Exactly solvable pieces for the spin-1 Heisenberg model on a five-coordinated tetragonal net, J = (1/2, 1/2, 1)

Spins 1 sit on an infinite five-coordinated tetragonal net. Its 3D cell has four sites (A1 to A4), and A3(1,0,−1) is A3 shifted by (1,0,−1) cells. Each cell's ten bonds form three symmetry classes:
class 1, J₁ = 1/2: A1–A2, A3–A4 (making dimers)
class 2, J₂ = 1/2: A1–A3(1,0,−1), A1–A4(0,1,0), A2–A3(0,−1,0), A2–A4(−1,0,−1) (making chains)
class 3, J₃ = 1: A1–A3(0,0,−1), A1–A4, A2–A3, A2–A4(0,0,−1) (making chains)
H = Σ J Sᵢ·Sⱼ counts each bond once, with ħ = 1. Bound the ground-state energy per site, e.

Decimal bounds are rounded outwards (lower ones down, upper ones up). Gaps and percentages come from the printed numbers.

Let cₖ be the mean of ⟨S·S⟩ over class k. The classes have 1/2, 1 and 1 bonds per site, so e = (1/4)c₁ + (1/2)c₂ + c₃. An operator inequality on a small piece, averaged over its symmetry copies, constrains c₁, c₂ and c₃ in any state. Minimizing e under such constraints gives a lower bound. A piece's sites are numbered as listed, and a sum of spins shares its letter with its quantum number.

Single bonds allow −2 ≤ c₁, c₂, c₃ ≤ 1, so e ≥ −7/2, with the optimum c = (−2, −2, −2).

Stars.
(a) On the three-arm star {A1, A2, A4, A3(0,0,−1)}, K = S₂+S₃+S₄ and T = S₁+K give S₁·K = (1/2)T(T+1) − (1/2)K(K+1) − 1, with minimum −4 at (K, T) = (3, 2) (next −3 at (2, 1), then −2 at (1, 0)). Its bonds 1–2 (class 1) and 1–3, 1–4 (class 3) give c₁ + 2c₃ ≥ −4, which the last optimum's −6 violates.
(b) On the four-arm star {A1, A4, A3(0,0,−1), A4(0,1,0), A3(1,0,−1)}, K = S₂+S₃+S₄+S₅ and T = S₁+K give S₁·K = (1/2)T(T+1) − (1/2)K(K+1) − 1, with minimum −5 at (K, T) = (4, 3) (next −4 at (3, 2), then −3 at (2, 1)). Its bonds 1–4, 1–5 (class 2) and 1–2, 1–3 (class 3) give 2c₂ + 2c₃ ≥ −5, which the last optimum's −8 violates.
By (a) and (b), e = (1/4)(c₁ + 2c₃) + (1/4)(2c₂ + 2c₃) ≥ −1 − 5/4 = −9/4, now at c = (−1, −1, −3/2).

Complete multipartite pieces.
(c) On the square {A1, A3, A2, A4} (opposite corners first), K = S₁+S₂, L = S₃+S₄ and T = K+L give K·L = (1/2)T(T+1) − (1/2)L(L+1) − (1/2)K(K+1), with minimum −6 at (K, L, T) = (2, 2, 0) (next −5 at (2, 2, 1)). Its bonds 1–3, 2–4 (class 1) and 1–4, 2–3 (class 3) give 2c₁ + 2c₃ ≥ −6, which the last optimum's −5 satisfies.
They gain nothing, as c = (−1, −1, −3/2) still satisfies the one inequality kept for these pieces.

Trial states give upper bounds.
Put A2 and A4 down and A1 and A3 up, reversing with each step along the third axis. Then 2 of 2, 4 of 4 and 4 of 4 bonds are antiparallel, so c = (−1, −1, −1) and e ≤ −7/4 = −1.75.
On each antiparallel bond, with i up and j down, now apply exp(−2iθ SˣᵢSʸⱼ), and write s = sin θ, u = cos θ. These gates commute, and a partner of spin S shortens a site's mean spin by u^(2S). Summing 2S over a site's partners gives m = 10. With g = uᵐ⁻¹, a gated bond's ⟨S·S⟩ is multiplied by gᵢgⱼ + s(gᵢ + gⱼ):
  c₁ = −u¹⁸ − 2su⁹
  c₂ = −u¹⁸ − 2su⁹
  c₃ = −u¹⁸ − 2su⁹
At s = 0.1, c ≈ (−1.10467, −1.10467, −1.10467) and e ≤ −1.9331.

Each row keeps the pieces above it, except in the last column. Gaps run from the exact fractions above to the −1.9331 of the gated state, relative to its magnitude.
pieces added | inequalities kept for these pieces (the strongest for each left side) | e ≥ | gap | e ≥ from these and single bonds
single bonds | 6 | −3.5000 | 81% | −3.5000
stars | 13 | −2.2500 | 16% | −2.2500
complete multipartite pieces | 1 | −2.2500 | 16% | −3.2500
The last column also rests on:
  for complete multipartite pieces, e = (1/2)c₂ + (3/4)c₃ + (1/8)(2c₁ + 2c₃) ≥ −1 − 3/2 − 3/4 = −13/4
Of the inequalities kept in all rows together, eleven aren't printed above, as no bound in the table needs them.

So −2.2500 ≤ e ≤ −1.9331. The gated state leaves slack 0.6860 in (a) and 0.5813 in (b). Multiplied by 1/4 and 1/4, that is 54% and 46% of the gap of 0.3169. With e ≤ −1.9331, the inequalities above force c₂ ≤ 0.134; c₃ ≤ −0.433.

Varying J₁ alone also uses:
  c₂ + 2c₃ ≥ −4, from equal weights on the three-arm star {A1, A4, A3(0,0,−1), A4(0,1,0)}
  c₁ + c₂ + 2c₃ ≥ −5, from equal weights on the four-arm star {A1, A2, A4, A3(0,0,−1), A4(0,1,0)}
The bound is then a broken line:
J₁ | optimal c | e ≥
0 to 1 | (−1, −1, −3/2) | −2 − (1/2)J₁
1 to 2 | (−2, −1, −1) | −3/2 − J₁